26 particles with the Yukawa repulsion exp(−2r)/r in a periodic 2D cell

26 identical classical particles lie in a periodic cell of area 26, which is a 1 : 2 rectangle. They and their images interact by v(r) = exp(−2r)/r. Enclose e₀, the least value of the energy per particle e.

Bounds, including those on the frustration, are rounded outwards (lower ones down, upper ones up). Gaps come from the printed bounds.

The edges are 3.606, 7.211, and the wave exp(2πik·x) with indices (n₁ n₂) has k² = q/52, where q = 4n₁² + n₂². Take Ewald's split v = s + w with s = ∫ exp(−τr²) exp(−1/τ) dτ/√(πτ) over τ > π, and let a hat denote the Fourier transform. Then e = b + ½ Σ s(r) + ½ Σ m ŵ(k). The first sum is over a particle's partners and images, averaged over particles, and the second over k ≠ 0, with m = |Σ exp(2πik·x)|²/676. The constant is b = [ŵ(0) − w(0)]/2 = 0.36505. Both sums are nonnegative, so e₀ ≥ 0.3650.

A Bravais lattice fits if its reciprocal basis has integer indices with determinant ±26. The best found are:
basis | q | first three r (partners) | ½ Σ s | ½ Σ m ŵ | e, at most
(1 7) (3 −5) | 53, 61 | 1.01 (2), 1.083 (2), 1.144 (2) | 0.01622 | 0.01413 | 0.39540
(2 6) (2 −7) | 52, 65 | 1 (2), 1.118 (4), 1.803 (4) | 0.016403 | 0.014270 | 0.39573
(3 4) (2 −6) | 52, 52 | 1 (4), 1.414 (4), 2 (4) | 0.019292 | 0.016632 | 0.40098
(2 5) (4 −3) | 41, 73 | 0.888 (2), 1.185 (2), 1.24 (2) | 0.0260 | 0.0219 | 0.4130
None of 304 numerical descents beats the first.

Following Delsarte and Yudin, move a function g(x) = Σ g_k cos(2πk·x)/26 from the first sum to the second. Both stay nonnegative if g lies below s summed over images and g_k ≥ −ŵ(k), and the bound rises by [g₀ − g(0)]/2. Linear programs find g, and Taylor bounds on boxes prove the inequality. Gaps are relative to the 0.0304 between b and the upper bound. Unused waves have g_k = 0, so their ½ Σ m ŵ is dropped, which is listed for the best trial on the same scale. The relaxed (dual) optimum can give an unused wave an impossible m ≤ −0.002, and the first with k² < 5.5 is named.
q up to | waves | lower bound | gap | dropped | violated | seconds
17 | 28 | 0.3685 | 88% | 46% | m(1 4) = −0.35 | 0.2
32 | 50 | 0.3781 | 57% | 46% | m(0 6) = −0.33 | 0.2
53 | 88 | 0.3822 | 43% | 22% | m(2 8) = −0.17 | 0.5
116 | 186 | 0.39421 | 3.9% | under 0.1% | m(3 9) = −0.31 | 0.5
173 | 274 | 0.39458 | 2.7% | under 0.1% | m(4 11) = −0.066 | 1.9
261 | 416 | 0.39459 | 2.7% | under 0.1% | m(2 16) = −0.15 | 1.1
So 0.39459 ≤ e₀ ≤ 0.39540.

Some waves of the best certificate, with m averaged over those related by symmetry (uncertified; 0 means zero within the solvers' tolerance):
indices | number | q | k | ŵ | ŵ + g_k | m, relaxed | m, trial
(0 1) | 2 | 1 | 0.139 | 1.11 | 1.14 | 0 | 0
(0 2) | 2 | 4 | 0.277 | 0.687 | 0.705 | 0 | 0
(1 0) | 2 | 4 | 0.277 | 0.687 | 0.706 | 0 | 0
(1 6) | 4 | 40 | 0.877 | 0.0207 | 0.00761 | 0 | 0
(3 2) | 4 | 40 | 0.877 | 0.0207 | 0.00564 | 0 | 0
(2 5) | 4 | 41 | 0.888 | 0.0191 | 0.00597 | 0 | 0
(3 3) | 4 | 45 | 0.930 | 0.0140 | 0.0019 | 0 | 0
(0 7) | 2 | 49 | 0.971 | 0.0102 | 0.0020 | 0 | 0
(2 6) | 4 | 52 | 1.000 | 0.00812 | 0 | 0.24 | 0
(3 4) | 4 | 52 | 1.000 | 0.00812 | 0 | 0.082 | 0
(1 7) | 4 | 53 | 1.010 | 0.00753 | 0 | 0.093 | 0.50
(3 5) | 4 | 61 | 1.083 | 0.00413 | 0 | 0.14 | 0.50
(0 8) | 2 | 64 | 1.109 | 0.00331 | 0 | 0.15 | 0
(4 0) | 2 | 64 | 1.109 | 0.00331 | 0 | 0.26 | 0
(2 7) | 4 | 65 | 1.118 | 0.00307 | 0 | 0.44 | 0
(4 1) | 4 | 65 | 1.118 | 0.00307 | 0 | 0.32 | 0
(1 8) | 4 | 68 | 1.144 | 0.00246 | 1.8×10⁻⁵ | 0 | 0
(4 2) | 4 | 68 | 1.144 | 0.00246 | 2.9×10⁻⁵ | 0 | 0.50
(3 6) | 4 | 72 | 1.177 | 0.00184 | 0.00092 | 0 | 0
(4 3) | 4 | 73 | 1.185 | 0.00171 | 0.00022 | 0 | 0
(2 12) | 4 | 160 | 1.754 | 4.41×10⁻⁶ | 0.00013 | 0 | 0.50
Over all waves, and from unrounded values, the trial's ½ Σ (ŵ + g_k) m is 20% of the gap, with 16% from (2 12), and its pairs' s − g is the rest.

The infinite triangular crystal has e = 0.39354. This cell provably frustrates it, by between 0.0010 and 0.0019 per particle.